Sobolev-type inequalities for a Coulomb-plus-cubic potential on the half-line

(a) A particle on the half-line x > 0, with ψ(0) = 0, has H = −d²/dx² + V with V = x³/2 − 1/x (ħ²/2m = 1). E₀ is its lowest energy. Bound E₀ from below by integrals over the classically allowed region.
(b) As in (a), with V = x³/2 − 10/x.
(c) As in (a), with V = x³/2 − 16/x.

Bounds are rounded outwards (lower ones down, upper ones up), and integrals are rounded up. Gaps and percentages come from the rounded numbers as printed.

(a) Writing ψ = xf(x) makes f a radial function in 3 dimensions, with ∇²f = f″ + 2f′/x and weight x².

On the line, a well −v binds with energy at most κ², where κ^(2p − 1) = Cₚ∫vᵖ, C₁ = 1/2, C₂ = 3/16 and C₃ = 5/36 (Keller's sharp form of Sobolev's inequality). In the variable ln x, H ≥ μ says that the well x²(μ − V) binds with κ ≤ 1/2. V increases, so for μ = V(R) it is enough that Cₚ∫x^(2p − 1)(μ − V)ᵖ dx over (0, R) is at most (1/2)^(2p − 1).

With x = Rs, μ − V = a(1 − s³) + b(1/s − 1), where a = R³/2 and b = 1/R. Let Iₚ = ∫x^(2p − 1)(μ − V)ᵖ over (0, R).

I₁ = R²(3a/10 + b/2) = 3R⁵/20 + R/2. At R = 1.2, with each term rounded up, that is at most 0.3733 + 0.6 = 0.9733, within the allowed 1, so E₀ ≥ (1/2)·1.2³ − 1/1.2 = 23/750 > 0.030.

I₂ = R⁴(9a²/140 + 5ab/42 + b²/12) = 9R¹⁰/560 + 5R⁶/84 + R²/12. At R = 1.3, with each term rounded up, that is at most 0.2216 + 0.2874 + 0.1409 = 0.6499, within the allowed 2/3, so E₀ ≥ (1/2)·1.3³ − 1/1.3 = 8561/26000 > 0.329.

I₃ = R⁶(a³/60 + 13a²b/330 + 4ab²/105 + b³/60) = R¹⁵/480 + 13R¹¹/1320 + 2R⁷/105 + R³/60. At R = 1.2, with each term rounded up, that is at most 0.0321 + 0.0732 + 0.0683 + 0.0288 = 0.2024, within the allowed 9/40, so E₀ ≥ (1/2)·1.2³ − 1/1.2 = 23/750 > 0.030.

Upper bound. The mean energy of any trial state is at least E₀. The state f = e^(−a²x²/2) has ⟨xⁿ⁺²⟩/⟨xⁿ⟩ = (n + 3)/(2a²) and ⟨x⟩ = 2/(√π·a), and kinetic energy 3a²/2. So ⟨H⟩ = 3a²/2 + 2/(√π·a³) − 2a/√π, which has a minimum near a = 1.11, and a = 9/8 gives E₀ ≤ 243/128 + 1024/(729√π) − 9/(4√π) < 1.422.

So 0.329 ≤ E₀ ≤ 1.422, a gap of 58% of the kinetic energy (1.88). Numerically (uncertified) E₀ ≈ 1.4067. On the same scale the lower bounds 0.030, 0.329 and 0.030 miss it by 73%, 57% and 73%, and the upper by 0.81%.

(b) With x = Rs, μ − V = a(1 − s³) + b(1/s − 1), where a = R³/2 and b = 10/R.

I₁ = R²(3a/10 + b/2) = 3R⁵/20 + 5R. At R = 0.195, with each term rounded up, that is at most 0.0001 + 0.975 = 0.9751, within the allowed 1, so E₀ ≥ (1/2)·0.195³ − 10/0.195 > −51.279.

I₂ = R⁴(9a²/140 + 5ab/42 + b²/12) = 9R¹⁰/560 + 25R⁶/42 + 25R²/3. At R = 0.275, with each term rounded up, that is at most 0.0001 + 0.0003 + 0.6303 = 0.6307, within the allowed 2/3, so E₀ ≥ (1/2)·0.275³ − 10/0.275 > −36.354.

I₃ = R⁶(a³/60 + 13a²b/330 + 4ab²/105 + b³/60) = R¹⁵/480 + 13R¹¹/132 + 40R⁷/21 + 50R³/3. At R = 0.235, with each term rounded up, that is at most 0.0001 + 0.0001 + 0.0001 + 0.2163 = 0.2166, within the allowed 9/40, so E₀ ≥ (1/2)·0.235³ − 10/0.235 > −42.547.

Upper bound. The state f = e^(−ax) has ⟨xⁿ⁺¹⟩/⟨xⁿ⟩ = (n + 3)/(2a), and kinetic energy a². So ⟨H⟩ = a² + 15/(4a³) − 10a, which has a minimum near a = 5.01, and a = 5 gives E₀ ≤ 25 + 3/100 − 50 = −2497/100 = −24.97.

So −36.354 ≤ E₀ ≤ −24.970, a gap of 45% of the kinetic energy (25.1). Numerically (uncertified) E₀ ≈ −24.9702. On the same scale the lower bounds −51.279, −36.354 and −42.547 miss it by 105%, 45% and 70%, and the upper by 0.00080%.

(c) With x = Rs, μ − V = a(1 − s³) + b(1/s − 1), where a = R³/2 and b = 16/R.

I₁ = R²(3a/10 + b/2) = 3R⁵/20 + 8R. At R = 0.1225, with each term rounded up, that is at most 0.0001 + 0.98 = 0.9801, within the allowed 1, so E₀ ≥ (1/2)·0.1225³ − 16/0.1225 > −130.7.

I₂ = R⁴(9a²/140 + 5ab/42 + b²/12) = 9R¹⁰/560 + 20R⁶/21 + 64R²/3. At R = 0.175, with each term rounded up, that is at most 0.0001 + 0.0001 + 0.6534 = 0.6536, within the allowed 2/3, so E₀ ≥ (1/2)·0.175³ − 16/0.175 > −91.5.

I₃ = R⁶(a³/60 + 13a²b/330 + 4ab²/105 + b³/60) = R¹⁵/480 + 26R¹¹/165 + 512R⁷/105 + 1024R³/15. At R = 0.1475, with each term rounded up, that is at most 0.0001 + 0.0001 + 0.0001 + 0.2191 = 0.2194, within the allowed 9/40, so E₀ ≥ (1/2)·0.1475³ − 16/0.1475 > −108.5.

Upper bound. The state f = e^(−ax) has ⟨xⁿ⁺¹⟩/⟨xⁿ⟩ = (n + 3)/(2a), and kinetic energy a². So ⟨H⟩ = a² + 15/(4a³) − 16a, which has a minimum near a = 8.00, and a = 8 gives E₀ ≤ 64 + 15/2048 − 128 < −63.9.

So −91.5 ≤ E₀ ≤ −63.9, a gap of 43% of the kinetic energy (64.0). Numerically (uncertified) E₀ ≈ −63.99. On the same scale the lower bounds −130.7, −91.5 and −108.5 miss it by 104%, 43% and 70%, and the upper by 0.14%.